O(3) quantum rotors on the square tube

Each site of the infinite square tube (four legs, joined by a ring of rungs at every step) has a unit vector n with 3 components, whose squared angular momentum L² has levels l(l + 1). A site has 2 leg bonds and 2 rung bonds.
H = ½ Σ L_i² − 0.2 Σ_leg n_i·n_j − 0.2 Σ_rung n_i·n_j.
Bound the ground-state energy per site, e.

Bounds are rounded outwards (lower ones down, upper ones up). Gaps come from the printed bounds.

Write the coupling as −0.4n·γn, where the matrix γ has 1/4 on leg bonds and 1/4 on rung bonds. Then −1 ≤ γ ≤ 1, and dropping L² gives e ≥ −0.4. Next give each bond the share |γ_ij| of its ends' kinetic energy. Its ground state is rotation invariant, and there it is |γ_ij| times the pendulum L² − 0.8 cos θ, with cos θ = n_i·n_j, which is tridiagonal on the zonal harmonics C_l, since cos θ C_l = ((l + 1)C_(l+1) + l C_(l−1))/(2l + 1). Its off-diagonal entries are negative, so putting any positive numbers in place of the C_l bounds it by the least ratio of a row's value to its C_l. Successive ratios C_l/C_(l−1) = 0.129, 0.057, 1, 1, … give at least −0.1034. The shares add up to ½ per site, so e ≥ −0.0517.

Completing a square gives L_i² ≥ div F_i − F_i² for any tangent field F_i. For a matrix B = b(γ), let F_i be the part of (Bn)_i tangent to the sphere, and s = n_i·(Bn)_i. Then L_i² ≥ 2(B_ii − s) + s² − (Bn)_i², and s² − 2s ≥ −1. What is left of H is a quadratic form in unit vectors, which its extreme eigenvalue bounds, so
e ≥ tr b − 1/2 − ½ max(b² + 0.8γ),
with the trace taken per site and the maximum over −1 ≤ γ ≤ 1. Closed walks, with steps u = 1/4 and v = 1/4, give tr γ² = 2u² + 2v² = 1/4, tr γ⁴ = 6u⁴ + 24u²v² + 8v⁴ = 19/128 and tr γ⁶ = 20u⁶ + 180u⁴v² + 240u²v⁴ + 32v⁶ = 59/512, while tr γ = tr γ³ = tr γ⁵ = 0.
b = 1.114 − 0.359γ has tr b = 1.114 and b² + 0.8γ = 1.240996 + 0.000148γ + 0.128881γ² ≤ 1.3701, so e ≥ −0.0711.
b = 1.089 − 0.38γ − 0.085γ² has tr b = 1.06775 and b² + 0.8γ = 1.185921 − 0.02764γ − 0.04073γ² + 0.0646γ³ + 0.007225γ⁴ ≤ 1.1894, so e ≥ −0.0270.
b = 1.073 − 0.373γ − 0.078γ² − 0.029γ³ has tr b = 1.0535 and b² + 0.8γ = 1.151329 − 0.000458γ − 0.028259γ² − 0.004046γ³ + 0.027718γ⁴ + 0.004524γ⁵ + 0.000841γ⁶ ≤ 1.1517, so e ≥ −0.0224.
The spherical model's b = √(1.128 − 0.8γ) has tr b ≥ 1.04337 by Gauss quadrature, so e ≥ −0.0207.

From above, independent rotors with |ψ|² = exp(κ cos θ) have ⟨cos θ⟩ = m(κ) = coth κ − 1/κ and energy ¼κm − 0.4m². No κ that was tried goes below 0. Let h = 0.8γn. The Jastrow state |ψ|² = exp(½β Σ n·h) has, by parts, the energy (¼β − ½)⟨n·h⟩. Take β = 0.97. Given the neighbours, n·h has the mean |h|m(β|h|). As m(x)/x falls, |h| ≤ 0.8, and ⟨h²⟩ ≥ 0.16 by Griffiths' inequality, ⟨n·h⟩ ≥ 0.2m(0.776) ≥ 0.04976, and e ≤ −0.0128.

The table collects the lower bounds, by the degree of b. Gaps to −0.0128 are relative to the best trial state's |e|, 0.0128.
method | e ≥ | gap | seconds
single bonds | −0.0517 | 304% | –
degree 1 | −0.0711 | 455% | 0.007
degree 2 | −0.0270 | 111% | 0.01
degree 3 | −0.0224 | 75% | 0.01
degree 5 | −0.0208 | 63% | 0.01
degree 8 | −0.0207 | 62% | 0.02
square root | −0.0207 | 62% | 0.3
So −0.0207 ≤ e ≤ −0.0128. Second-order perturbation theory gives −(0.04 + 0.04)/6 ≈ −0.0133, which isn't excluded. Spin waves give −0.4 + 0.854 ≈ 0.45, above a trial state.

With the coupling scaled, and the better lower bound's gap relative to the size of the upper bound:
factor | e ≥ (bonds) | e ≥ (square root) | e ≤ | state | gap
1/8 | −0.000836 | −0.000314 | −0.000208 | Jastrow | 51%
1/4 | −0.00333 | −0.00126 | −0.00083 | Jastrow | 52%
1/2 | −0.01323 | −0.00504 | −0.00329 | Jastrow | 53%
2 | −0.190 | −0.092 | −0.046 | Jastrow | 100%
4 | −0.607 | −0.392 | −0.221 | product | 77%
16 | −4.130 | −3.484 | −3.207 | product | 8.6%